Exact dimer ground states of a spin-1 chain with one dimer per cell

Each cell n ∈ ℤ has spins aₙ and bₙ of length 1 (ħ = 1), in that order. With Tₙ = aₙ + bₙ,

H = D + λV, D = Σₙ 0.5 Tₙ², V = Σₙ [aₙ·Tₙ₊₁ + aₙ₊₁·Tₙ + 2 bₙ₊₁·Tₙ].

Singlets on these dimers have energy 0. Bracket the range −λ₋ ≤ λ ≤ λ₊ in which no state is lower.

Bounds are rounded outwards (lower ones down, upper ones up), but values after ≈ are rounded to the nearest. Percentages come from the printed bounds.

If C is a spin, or a sum of spins, outside a dimer of total spin T, and has length at most ℓ, then −r T²/2 ≤ C·T ≤ ℓ T²/2, with r = 1 for ℓ = ½ and ℓ + 1 otherwise, the triplet being the worst case. H ≥ 0 as long as each dimer's term in D pays for its terms in λV.

For λ > 0, the terms of V, grouped by dimer, obey (aₙ₋₁ + aₙ₊₁ + bₙ₊₁)·Tₙ + bₙ₊₁·Tₙ ≥ −(4 + 2) Tₙ²/2, so λ₊ ≥ 1/6. H is also the sum of the translates of

(1/12) T₁² + (1/3) T₂² + (1/12) T₃² + λ[(2/3) a₁·T₂ + (1/3) a₂·T₃ + 0.5 a₂·T₁ + 0.5 a₃·T₂ + (5/6) b₂·T₁ + (7/6) b₃·T₂],

which on a₁…b₃ first turns negative at |λ| = 0.2666 for total spin 0, 0.2664 for 1, 0.2872 for 2 and 0.3161 for 3 (and no sooner for any other), so λ₊ ≥ 0.266.

Any state with ⟨λV⟩ < 0 wins once |λ| > ⟨D⟩/|⟨V⟩|. Trial states that gained little or nothing are left out. As a product state that repeats every cell, couple a₁ with b₂ to a singlet, so that ⟨a₁·b₂⟩ = −2. Per cell this has ⟨D⟩ = 2 and ⟨V⟩ = −6, so λ₊ ≤ 1/3. Matrix-product states of bond dimension χ give λ₊ ≤ 2.9541/9.4122 ≤ 0.3139 (χ = 4), 0.8502/3.1215 ≤ 0.2724 (χ = 8) and 0.8174/3.0242 ≤ 0.2703 (χ = 16). The shares printed above for a₁…b₃ are rounded, so its optimized bound below is higher. Sharing each term among its copies in a cluster, equally or optimally, gives these lower bounds on λ₊:

best cluster tried of each length | equal shares | optimized | short of 0.2703 by | time
a₁…b₂ | 0.2499 | 0.2499 | 7.5% | 0.03 s
b₁…b₃ | 0.2499 | 0.2499 | 7.5% | 0.03 s
a₁…b₃ | 0.244 | 0.2666 | 1.4% | 0.09 s
b₁…b₄ | 0.244 | 0.2666 | 1.4% | 0.4 s
a₁…b₄ | 0.252 | 0.2688 | 0.55% | 5 s

So 0.2688 ≤ λ₊ ≤ 0.2703. The lower bound comes from the row a₁…b₄, and the upper from the state with χ = 16, by separate certificates that are not printed.

For λ < 0, the terms of −V, grouped by dimer, obey −(aₙ₋₁ + aₙ₊₁ + bₙ₊₁)·Tₙ − bₙ₊₁·Tₙ ≥ −(3 + 1) Tₙ²/2, so λ₋ ≥ 1/4. H is also the sum of the translates of

0.25 T₁² + 0.25 T₂² + λ[a₁·T₂ + a₂·T₁ + 2 b₂·T₁],

which on a₁…b₂ first turns negative at |λ| = 0.6473 for total spin 1, 0.4364 for 2, 0.4365 for 3 and 0.3750 for 4 (and no sooner for any other), so λ₋ ≥ 0.375.

As a product state that repeats every cell, point a₁, b₁ up. Per cell this has ⟨D⟩ = 3 and ⟨V⟩ = 8, so λ₋ ≤ 3/8 ≈ 0.3750. So λ₋ = 3/8 exactly.